Inner projections for two particles in a three-dimensional trap, with inverse-quartic repulsion

Two particles in ℝ³ have H = ½(p₁² + p₂² + r₁² + r₂²) + V in oscillator units, with V = 20/r⁴ at distance r. E is the lowest level with relative angular momentum 3 (as for polarized fermions) and an unexcited centre of mass.

Bounds are rounded outwards (lower ones down, upper ones up). Gaps come from the printed numbers.

Write the state as f(r) times the free r³ exp(−r²/4). On f, H = 6 + K + V, and means ⟨…⟩ have the weight r⁸ exp(−r²/2). Here Krᵏ = k rᵏ − k(k + 7) rᵏ⁻², so Kr = −8/r + r and Kr² = −18 + 2r². Its levels are 0, 2, 4, … ⟨Krᵏ⟩ = 0 and ⟨r⟩ = μ = (128/35)√(2/π) ≈ 2.917978 give ⟨r⁻¹⟩ = (1/8)μ, ⟨r²⟩ = 9, ⟨r³⟩ = 10μ, ⟨r⁴⟩ = 99, ⟨r⁵⟩ = 120μ, ⟨r⁶⟩ = 1287, ⟨r⁷⟩ = 1680μ and ⟨r⁸⟩ = 19305.

Schwarz's inequality gives V ≥ |g⟩⟨g|/⟨g²/V⟩ for any g. Choosing g = (K − ε)f makes this weaker repulsion solvable: it lifts as many of K's levels above ε as the quadratic form G = ⟨fg⟩ + ⟨g²/V⟩ has negative directions. Try f = 1, with Kf = 0 and 1/V = r⁴/20:
⟨r⁴f²⟩ = ⟨r⁴⟩ = 99.
So G = (99/20)ε² − ε, negative from 0 to 0.202. Hence E − 6 ≥ 0.202.

At ε = 0.412, one level must be lifted:
f = 1 − 21r + 1.5r²
g = 168/r − 27.412 − 12.348r + 2.382r²
⟨fg⟩ ≈ −776.319
⟨g²/V⟩ ≈ 775.972.
G ≈ −0.347 < 0, so E − 6 ≥ 0.412. Bazley's projection on 1, 2, 4, 8 and 16 of K's eigenfunctions gives 0.202, 0.316, 0.394, 0.4172 and 0.419573.

Building f from the first n of 1, r, r², …, with Rayleigh–Ritz in the same, encloses E − 6. Gaps are relative to V's shift of this level, about 0.420.
n | lower | upper | gap | time
2 | 0.376 | 0.428 | 12% | 8 ms
3 | 0.4121 | 0.4204 | 2.0% | 10 ms
4 | 0.4185 | 0.4198 | 0.31% | 10 ms
6 | 0.41955 | 0.41969 | 0.033% | 10 ms
8 | 0.419575 | 0.419625 | 0.012% | 20 ms
12 | 0.4196150 | 0.4196163 | 0.00031% | 50 ms
16 | 0.41961549 | 0.41961569 | 4.8×10⁻⁵% | 90 ms
24 | 0.4196156584 | 0.4196156610 | 6.2×10⁻⁷% | 0.21 s
So 6.4196156584 ≤ E ≤ 6.4196156610.